Delsarte–Yudin bounds for 23 pure states on ℂP² with the Riesz repulsion 1/r⁶

N = 23 pure states of a system with 3 levels act as classical particles. Unit vectors x and y have the distance r = √(1 − |⟨x,y⟩|²). The energy E sums 1/r⁶ over all 253 pairs, and E₀ is its minimum.

Bounds are rounded outwards (lower ones down, upper ones up). Gaps come from the printed bounds.

With t = |⟨x,y⟩|², a pair has f(t) = 1/(1 − t)³. The zonal polynomials of ℂP² are P₁ = (3t − 1)/2, P₂ = (10t² − 8t + 1)/3, P₃ = (35t³ − 45t² + 15t − 1)/4, P₄ = (126t⁴ − 224t³ + 126t² − 24t + 1)/5, … By the addition theorem, each structure factor S_k = 1 + (2/23) Σ_pairs P_k(t) is a sum of squares. For h = Σ c_k P_k,
E = 264.5 c₀ − 11.5 h(1) + Σ_pairs (f − h) + 11.5 Σ_(k≥1) c_k S_k,
so E₀ ≥ 264.5 c₀ − 11.5 h(1) if h ≤ f and c₁, c₂, … ≥ 0.

Where should h touch f? The uniform moments are ⟨t^j⟩ = 1/3, 1/6, 1/10, 1/15, … If S₁ to S_m vanished, a particle's 22 partners would have Σ t^j = 23⟨t^j⟩ − 1 = 20/3, 17/6, 13/10, 8/15, … up to j = m. Rule m, the Gauss or Radau quadrature for these sums, puts w partners at each root t of a polynomial. As f's derivatives are nonnegative, its Hermite interpolant there is an h ≤ f. Each has c_k ≥ 0, and proves E₀ ≥ 11.5 Σ w f. The last column is the rule's own 1 + Σ w P_(m+1)(t), which no real configuration can make negative. All entries are calculated from the unrounded t and w.
m | polynomial | t (w) | f(t) | lower bound | S_(m+1)
1 | 33t − 10 | 10/33 (22) | 2.954 | 747 | −2.7
2 | t(40t − 17) | 0 (6.31), 17/40 (15.69) | 1.000, 5.260 | 1021 | −0.84
3 | 140t² − 76t + 5 | 0.077 (9.22), 0.466 (12.78) | 1.270, 6.577 | 1101.5 | 1.8
At m = 4, the rule has a root outside (0, 1). Rule 3 has S₅ = 1.9, S₆ = −0.29, S₇ = 1.3, S₈ = 1.3, S₉ = 1.0.

For an explicit h of degree 3, round the nodes to 0.1, 0.1, 0.45, 0.45 (doubled where h is tangent). Calculated unrounded and shown to 3 decimals, f's divided differences are
order 0: 1.372, 1.372, 6.011, 6.011
order 1: 4.572, 13.254, 32.785
order 2: 24.803, 55.803
order 3: 88.57
h = 1.372 + 4.572(t − 0.1) + 24.803(t − 0.1)² + 88.57(t − 0.1)²(t − 0.45)
= 0.764 + 8.469t − 32.767t² + 88.57t³
= 6.983 + 23.598 P₁ + 24.333 P₂ + 10.122 P₃.
Here f − h = (t − 0.1)²(t − 0.45)² f⁽⁴⁾(ξ)/24 ≥ 0, h(1) = 65.036 and E₀ ≥ 1099.

Rule 3 violates S₆ ≥ 0. Linear programs go further, with h ≤ f proved in interval arithmetic.
degree | k > 3 held at S_k ≈ 0 | nearest shells t (w) with w ≥ 0.01, uncertified | lower bound | next S_k ≤ −0.002 (k ≤ 16) | seconds
6 | 6 | 0 (1.15), 0.093 (8.26), 0.468 (12.59) | 1104.0 | – | 0.03

The best of 1000 numerical descents has, numerically, 5 kinds of site (10 + 5 + 5 + 2 + 1), with t from 0 to 0.527. Its verified energy gives 1104.0 ≤ E₀ ≤ 1130.8. Relative to the upper bound, the gap is 34% at degree 1, 9.7% at 2, 2.6% at 3 and 2.4% at 6.

Of the remaining gap of 26.8, Σ (f − h) supplies 67.5% (all shares are uncertified, and from unrounded values). Here the trial's pairs are assigned to the relaxed optimum's nearest shell in t:
r | partners, relaxed | partners, trial | share of gap
0.729 | 12.6 | 13.04 | 58.5%
0.952 | 8.26 | 6.09 | 8.4%
1.000 | 1.15 | 2.87 | 0.6%
The S_k supply 32.5%. Forbidding P_k at degree 6 adds the last column to the relative gap. A 0 means zero within the solvers' tolerance.
k | c_k | relaxed S_k | trial S_k | share of gap | loss
1 | 24.4 | 0 | 1.1×10⁻⁵ | under 0.1% | 70%
2 | 25.6 | 0 | 0.0049 | 5.5% | 28%
3 | 10.5 | 0 | 0.0072 | 3.3% | 6.9%
4 | 0 | 1.8 | 2.1 | 0% | 0
5 | 0 | 1.7 | 1.1 | 0% | 0
6 | 0.819 | 0 | 0.67 | 23.7% | 0.22%

No slack term can exceed the gap, so a ground state has every r ≥ 0.51 (by interval bounds on the last f − h; the trial's least is 0.688) and S₁ ≤ 26.8/(11.5c₁) ≤ 0.096.